Casimir inequalities for a spin-(1, ½, 1) Heisenberg strip with three sites, three triangles and four squares per cell

Each cell n ∈ ℤ has spins aₙ, bₙ and cₙ of lengths 1, ½ and 1 (ħ = 1), and

H = Σₙ [aₙ·bₙ + bₙ·cₙ + aₙ·cₙ + aₙ·aₙ₊₁ + cₙ·cₙ₊₁ + bₙ·aₙ₊₁ + cₙ·bₙ₊₁].

Bound the ground-state energy per cell, e, in exact rationals by adding angular momenta.

Bounds and percentage ranges are rounded outwards (lower ends down, upper ends up), but a fraction's decimal after ≈ is rounded to the nearest. The gap and percentages come from the printed bounds.

Averaged over n, let x = ⟨aₙ·bₙ + bₙ·cₙ⟩/2, y = ⟨aₙ·cₙ⟩, z = ⟨aₙ·aₙ₊₁ + cₙ·cₙ₊₁⟩/2 and u = ⟨bₙ·aₙ₊₁ + cₙ·bₙ₊₁⟩/2, so that e = 2x + y + 2z + 2u. A block here is two groups of spins, with one coupling inside each and one between them. The pairs in a group of total length A add up to [A(A + 1) − Σs(s + 1)]/2, and groups of lengths A ≥ B have a scalar product in [−B(A + 1), AB]. A block's lowest level, averaged over its images under the lattice's symmetries, is a linear inequality on the means, and a linear program combines these.

Single bonds give x ≥ −1, y ≥ −2, z ≥ −2 and u ≥ −1, so e ≥ −2 − 2 − 4 − 2 = −10.

Blocks of three spins:
- (a₁ + b₁ + c₁)² ≥ 3/4 (spin ½ or more) puts its three pairs' sum at or above (3/4 − 2×2 − 3/4)/2, so 2x + y ≥ −2 (the last optimum had −4).
- (a₁ + b₁ + a₂)² ≥ 3/4 (spin ½ or more) puts its three pairs' sum at or above (3/4 − 2×2 − 3/4)/2, so x + z + u ≥ −2 (was −4).
- a₁·(c₁ + a₂) ≥ −1×(2 + 1), so y + z ≥ −3 (was −4).
- c₁·(a₁ + b₂) ≥ −1×(3/2 + 1), so y + u ≥ −5/2 (was −3).
Then e = (1/5)(2x + y) + (8/5)(x + z + u) + (2/5)(y + z) + (2/5)(y + u) ≥ −2/5 − 16/5 − 6/5 − 1 = −29/5 = −5.8. An optimal point is x = −1/10, y = −9/5, z = −6/5, u = −7/10.

Blocks of four spins:
- With a₁ + b₁ of length ½ or 3/2, (a₁ + b₁)·(c₁ + a₂) + 2 a₁·b₁ is at least −3/2 − 2 = −7/2 or −9/2 + 1 = −7/2, so 3x + y + z + u ≥ −7/2 (was −4).
- a₂·(a₁ + b₁ + c₂) ≥ −1×(5/2 + 1), so y + z + u ≥ −7/2 (was −37/10).
Then e = (1/3)(3x + y + z + u) + (x + z + u) + (2/3)(y + z + u) ≥ −7/6 − 2 − 7/3 = −11/2 = −5.5. An optimal point is x = 0, y = −3/2, z = −5/4, u = −3/4.

Blocks of up to five spins:
- a₂·(a₁ + b₁ + c₂ + a₃) ≥ −1×(7/2 + 1), so y + 2z + u ≥ −9/2 (was −19/4).
- b₂·(c₁ + a₃) ≥ −½×(2 + 1), so u ≥ −3/4.
Then e = (1/2)(3x + y + z + u) + (1/2)(x + z + u) + (1/2)(y + 2z + u) + (1/2)u ≥ −7/4 − 1 − 9/4 − 3/8 = −43/8 = −5.375. An optimal point is x = −1/16, y = −11/8, z = −19/16, u = −3/4. Such blocks of six gain nothing in x, y, z and u alone.

Bring in the uncoupled p = ⟨cₙ·aₙ₊₁⟩ and q = ⟨cₙ·aₙ₊₂⟩, which must cancel in the end:
- With a₁ + b₁ and c₁ + a₂ of lengths (½, 0), (½, 1), (½, 2), (3/2, 0), (3/2, 1) or (3/2, 2), 4 (a₁ + b₁)·(c₁ + a₂) + 8 a₁·b₁ + c₁·a₂ is at least −10, −13, −13, 2, −7 or −13, so 12x + 4y + 4z + 4u + p ≥ −13.
- With c₁ + a₂ + c₂ + a₃ of length 0, 1, 2, 3 or 4, 4 b₂·(c₁ + a₂ + c₂ + a₃) + c₁·a₂ + c₁·c₂ + c₁·a₃ + a₂·c₂ + a₂·a₃ + c₂·a₃ is at least −4, −7, −7, −6 or −4, so 8x + y + 2z + 8u + 2p + q ≥ −7.
- With b₁ + a₂ of length ½ or 3/2, −3 c₁·(b₁ + a₂) + 2 b₁·a₂ is at least −3/2 − 2 = −7/2 or −9/2 + 1 = −7/2, so −3x + 2u − 3p ≥ −7/2.
- a₂·(a₁ + c₂ + a₃) ≥ −1×(3 + 1), so y + 2z ≥ −4.
- With a₂ + a₃ of length 0, 1 or 2, −c₁·(a₂ + a₃) + a₂·a₃ is at least 0 − 2 = −2, −1 − 1 = −2 or −2 + 1 = −1, so z − p − q ≥ −2.
Then e = (2/49)(3x + y + z + u) + (2/49)(12x + 4y + 4z + 4u + p) + (10/49)(8x + y + 2z + 8u + 2p + q) + (4/49)(−3x + 2u − 3p) + (29/49)(y + 2z) + (10/49)(z − p − q) ≥ −1/7 − 26/49 − 10/7 − 2/7 − 116/49 − 20/49 = −253/49 ≈ −5.1633. An optimal point is x = −13/98, y = −64/49, z = −66/49, u = −22/49, p = 1, q = −17/49.

Bring in the uncoupled r = ⟨aₙ·cₙ₊₁⟩ and t = ⟨aₙ·aₙ₊₂ + cₙ·cₙ₊₂⟩/2, which must cancel in the end:
- With a₁ + c₁ + c₂ of length 0, 1, 2 or 3, −2 a₃·(a₁ + c₁ + c₂) + a₁·c₁ + a₁·c₂ + c₁·c₂ is at least 0 − 3 = −3, −2 − 2 = −4, −4 + 0 = −4 or −6 + 3 = −3, so y + z − 2p − 2q + r − 2t ≥ −4.
- With a₁ + c₂ + a₃ of length 0, 1, 2 or 3, 3 a₂·(a₁ + c₂ + a₃) + a₁·c₂ + a₁·a₃ + c₂·a₃ is at least 0 − 3 = −3, −6 − 2 = −8, −9 + 0 = −9 or −12 + 3 = −9, so 3y + 6z + p + r + t ≥ −9.
- c₁·a₂ ≤ 1×1, so p ≤ 1.
- With a₁ + a₃ of length 0, 1 or 2, −2 c₂·(a₁ + a₃) + a₁·a₃ is at least 0 − 2 = −2, −2 − 1 = −3 or −4 + 1 = −3, so −2p − 2r + t ≥ −3.
Then e = (4/17)(8x + y + 2z + 8u + 2p + q) + (2/17)(x + z + u) + (5/17)(y + 2z) + (2/17)(y + z − 2p − 2q + r − 2t) + (2/17)(3y + 6z + p + r + t) − (2/17)p + (2/17)(−2p − 2r + t) ≥ −28/17 − 4/17 − 20/17 − 8/17 − 18/17 − 2/17 − 6/17 = −86/17 ≈ −5.0588. An optimal point is x = −11/68, y = −18/17, z = −25/17, u = −25/68, p = 1, q = −13/17, r = 1, t = 1.

All two-group blocks of up to six among seven consecutive spins (ordered a₁, b₁, c₁, a₂, …), with 12 unknowns, give e ≥ −4.6521 from 11 inequalities, a separate certificate that is not printed. The uncoupled p, q, r and t were picked with hindsight, by trying subsets of the means in this program's certificate.

From above, take products of blocks in which two groups at full length are coupled to their least total spin. The projection theorem gives the moments, and a bond between blocks has their product. Periods of 1, 2 and 3 cells were searched.
- Single spins, repeated every two cells: point a₁, b₁, b₂, c₂ up and c₁, a₂ down. Then x = (2×1/2 − 2×1/2)/4 = 0, y = −1, z = −1 and u = (−2×1/2 + 2×1/2)/4 = 0, so e ≤ −3.
- Pairs: nothing lower was found.
- Up to four spins, repeated every two cells: couple c₁ + a₂ (spin 2) with b₂ to total spin 3/2, pointing down, so that, for example, ⟨c₁·b₂⟩ = −3/4, ⟨cᶻ₁⟩ = −9/10 and ⟨bᶻ₂⟩ = 3/10; likewise c₂ + a₃ with b₃, pointing up. Then x = (−2×3/4 + 2×27/100)/4 = −6/25, y = −81/100, z = −81/100 and u = (2×27/100 − 2×3/4)/4 = −6/25, so e ≤ −339/100 = −3.39.

Numerically, locally translation-invariant density matrices on 8 spins certify e ≥ −4.364 (1 s for the best cluster tried), and a matrix-product state of bond dimension 32 certifies e ≤ −4.158 (4 s). The gap between the rational bounds −4.6521 (from all two-group blocks) and −339/100 is 1.26, about 30% of |e| ≈ 4.158. By the numerical bounds, the rational lower bound's own error is 22 to 40% of that gap.

The matrix-product state has x = −0.0792, y = −1.2829, z = −1.0155, u = −0.3431, p = 0.8500, q = −0.4532, r = 0.6995 and t = 0.3943 (uncertified). Its excess over −86/17 is the sum of each inequality's slack times its multiplier:

inequality | slack | multiplier | product
8x + y + 2z + 8u + 2p + q ≥ −7 | 1.5545 | 4/17 | 0.3658
x + z + u ≥ −2 | 0.5622 | 2/17 | 0.0661
y + 2z ≥ −4 | 0.6861 | 5/17 | 0.2018
y + z − 2p − 2q + r − 2t ≥ −4 | 0.8189 | 2/17 | 0.0963
3y + 6z + p + r + t ≥ −9 | 1.0021 | 2/17 | 0.1179
p ≤ 1 | 0.1500 | 2/17 | 0.0176
−2p − 2r + t ≥ −3 | 0.2953 | 2/17 | 0.0347

These products, from the rounded means, add up to 0.9002.

With coupling J on the u bonds, e = 2x + y + 2z + 2Ju. Keep to coupled pairs. Other blocks then matter too:
- a₂·(a₁ + a₃) ≥ −1×(2 + 1), so z ≥ −3/2.

J | optimal x, y, z, u | e ≥
0 to 1/3 | −1/2, −1, −3/2, 1/2 | −5 + J
1/3 to 1/2 | −1/4, −1, −3/2, −1/4 | −9/2 − (1/2)J
1/2 to 3/4 | −1/8, −5/4, −11/8, −1/2 | −17/4 − J
3/4 to 4 | −1/16, −11/8, −19/16, −3/4 | −31/8 − (3/2)J